An electron in a layer with a magnetic field: local-energy bounds

In effective atomic units, H = −½ d²/dz² + 8(z − 0.25)² acts in the 1D continuum region 0 < z < 1, with ψ = 0 on both walls. A magnetic field B = 4 lies in the plane of the walls, and the momentum along them centres its parabola at z = 0.25. Bound E, the lowest level, from both sides.

Bounds, including intermediate ones, are rounded outwards (lower ones down, upper ones up). Gaps and shortfalls come from the printed numbers.

Since 0.5 − 4z + 8z² ≥ 0, and the lowest level without it is at least 4.934, E ≥ 4.934.

Put z = x and write ψ = f(x). On 0 < x < 1,
  Hf = [−f″ + (1 − 8x + 16x²)f]/2.
The boundary conditions are f(0) = 0 and f(1) = 0. If f > 0 inside, E lies between the extremes of the local energy e = Hf/f (Barta). For e to stay finite, f needs f″(0) = 0 and f″(1) = 0.

Degree 4 allows:
  f = x(1 − x)(1 + x − x²) = x − 2x³ + x⁴,
  f′ = 1 − 6x² + 4x³,
  f″ = −12x + 12x²,
  2·Hf = 13x − 20x² + 14x³ + 17x⁴ − 40x⁵ + 16x⁶,
  e = (13 − 7x + 7x² + 24x³ − 16x⁴)/(2 + 2x − 2x²).
Expand both polynomials in x^j(1 − x)^(4 − j):
j | numerator | denominator | ratio
0 | 13 | 2 | 6.50
1 | 45 | 10 | 4.50
2 | 64 | 16 | 4.00
3 | 69 | 10 | 6.90
4 | 21 | 2 | 10.50
The denominators are positive, so f has no other zero and e is a weighted mean of the ratios. Rows 2 and 4 prove 4.00 ≤ E ≤ 10.50.

Degree 7 does better:
  f = x(1 − x)(6 + 6x − 4x² − 11x³ + 10x⁴ − 2x⁵) = 6x − 10x³ − 7x⁴ + 21x⁵ − 12x⁶ + 2x⁷,
  f′ = 6 − 30x² − 28x³ + 105x⁴ − 72x⁵ + 14x⁶,
  f″ = −60x − 84x² + 420x³ − 360x⁴ + 84x⁵,
  2·Hf = 66x + 36x² − 334x³ + 433x⁴ − 167x⁵ − 292x⁶ + 434x⁷ − 208x⁸ + 32x⁹,
  e = (66 + 102x − 232x² + 201x³ + 34x⁴ − 258x⁵ + 176x⁶ − 32x⁷)/(12 + 12x − 8x² − 22x³ + 20x⁴ − 4x⁵).
Expand both polynomials in x^j(1 − x)^(7 − j):
j | numerator | denominator | ratio
0 | 66 | 12 | 5.500
1 | 564 | 96 | 5.875
2 | 1766 | 316 | 5.589
3 | 2881 | 538 | 5.355
4 | 2868 | 512 | 5.602
5 | 1646 | 276 | 5.964
6 | 480 | 80 | 6.000
7 | 57 | 10 | 5.700
Rows 3 and 6 prove 5.355 ≤ E ≤ 6.000. Subdivision sharpens that to 5.500 ≤ E ≤ 5.868, with e least at x = 0.

The next level is Δ ≈ 15.2 higher. Polynomials fitted to flatten e about a numerical solution's energy, checked exactly, give:
degree | lower | upper | gap/Δ | seconds
6 | 5.36 | 6.00 | 0.042 | 0.008
8 | 5.638 | 5.684 | 0.0030 | 0.01
10 | 5.6592 | 5.6610 | 1.2e-4 | 0.02
12 | 5.660047 | 5.660107 | 3.9e-6 | 0.02
15 | 5.660076718 | 5.660076791 | 4.8e-9 | 0.02

At E ≈ 5.660 the eigenfunction's series begins x − 1.72x³ − 0.667x⁴ + 1.69x⁵, and f/6 begins x − 1.67x³ − 1.17x⁴ + 3.5x⁵. The printed f of degree 7 has ⟨z⟩ ≈ 0.4847, against 0.4831 for the eigenfunction (both uncertified). Its bounds are 0.024 Δ apart, while its mean energy is only 2.2e-5 Δ above E (from unrounded values). The comparison bound falls short of the best upper bound by 0.048 Δ (potential's minimum).

Local-energy bounds on the same level with ∂ψ/∂z = −σψ at z = 1:
σ | lower | upper
0 | 3.046 | 3.047
1 | 3.628 | 3.629
10 | 5.041 | 5.042
∞ (ψ = 0) | 5.660 | 5.661